Two equal rooms joined by three doors

The hard box 0 < x < 18, 0 < y < 8 has a thin hard wall at x = 9, open for 0 < y < 2, 3 < y < 4 and 6 < y < 8. Bound the lowest levels of the continuum −∇².

Bounds, including those on the lowest level's shift, are rounded outwards (lower ones down, upper ones up). Gaps and the shift come from the printed numbers.

Without the wall, the first levels are 97π²/5184 = 0.1847 and 145π²/5184 = 0.2760595. With the doors shut, the first is 145π²/5184 = 0.2760595. At energy E, the mode sin qy with q = mπ/8 has κ = √(q² − E), and with unit value at the wall and zero at both ends, its slope drops there by D = 2κ coth 9κ.

Weinstein's method lowers the levels by relaxing ψ = 0 on the wall to the single condition ∫gψ dy = 0. Take g = 9 on (2, 2.25), 5 on (2.25, 2.75), 11 on (2.75, 3), 12 on (4, 4.25), 5 on (4.25, 5.75) and 8 on (5.75, 6), so that G = ∫g sin qy dy = [9 cos(2q) − 4 cos(9q/4) + 6 cos(11q/4) − 11 cos(3q) + 12 cos(4q) − 7 cos(17q/4) + 3 cos(23q/4) − 8 cos(6q)]/q. At E = 0.269:

m | κ | D | G | G²/D ≤
1 | 0.338803i | −7.315 | 17.533 | −42.02
2 | 0.5898 | 1.180 | −0.630 | 0.34
3 | 1.058 | 2.116 | −3.1303 | 4.64
4 | 1.4827 | 2.965 | 2.012 | 1.37
5 | 1.894 | 3.788 | −6.644 | 11.66
6 | 2.2984 | 4.597 | −3.662 | 2.92
7 | 2.6995 | 5.399 | 2.388 | 1.06
8 | 3.0985 | 6.197 | 4.488 | 3.26
9 | 3.496 | 6.992 | 4.693 | 3.15
10 | 3.8926 | 7.785 | −4.132 | 2.20

The later terms add at most 9.03, for a total of at most −2.39. A negative total means that the constraint removes the one level below E, so λ₁ ≥ 0.269. From above, let ψ solve −∇²ψ = Eψ in each room. Across the doors it is piecewise linear, with 0 at the ends and 2 at 1, 2 at 1.5, 3 at 3.5, 2 at 6.5 and 2 at 7. Its transform is F = [2 sin(q) + 4 sin(3q/2) − 4 sin(2q) − 6 sin(3q) + 12 sin(7q/2) − 6 sin(4q) − 4 sin(6q) + 4 sin(13q/2) + 2 sin(7q)]/q². At E = 0.272:

m | κ | D | F | F²D ≤
1 | 0.343202i | −12.994 | 3.5314 | −162.0
2 | 0.58724 | 1.175 | 0.567 | 0.4
3 | 1.0564 | 2.113 | 3.029 | 19.4
4 | 1.4817 | 2.963 | −1.007 | 3.1
5 | 1.893 | 3.786 | 3.599 | 49.1
6 | 2.2977 | 4.595 | 1.233 | 7.0
7 | 2.699 | 5.398 | −0.178 | 0.2
8 | 3.098 | 6.196 | −1.216 | 9.2
9 | 3.4956 | 6.991 | −1.332 | 12.5
10 | 3.892 | 7.784 | 0.994 | 7.7

The later terms add at most 28.9, for a total of at most −24.5. This has the sign of ∫|∇ψ|² − Eψ², so λ₁ ≤ 0.272. With several functions of each kind the sums become matrices, whose negative eigenvalues count the levels. The first row below starts afresh, with a constant g on each piece of wall and a single hat function in each door, and later rows subdivide these, most finely near the wall's tips. Levels that the first row already fixes to within 0.05% are left out.

functions g, ψ | λ₁ | λ₃ | λ₅ | λ₁'s gap/shift | time
2, 3 | 0.2684 to 0.2720 | 0.609 to 0.625 | 0.718 to 0.731 | 59% | 0.2 s
10, 9 | 0.2694 to 0.2706 | 0.6138 to 0.6185 | 0.7254 to 0.7271 | 20% | 0.2 s
18, 19 | 0.26977 to 0.27007 | 0.6153 to 0.6166 | 0.7259 to 0.7264 | 4.9% | 0.3 s
38, 43 | 0.269899 to 0.269923 | 0.6158 to 0.6160 | 0.7261 to 0.7262 | 0.39% | 0.7 s

The shift of λ₁ from the shut room is 0.006136 to 0.006161, and the table divides by the first. This shift is also the splitting from the lowest odd state, since that ignores the doors.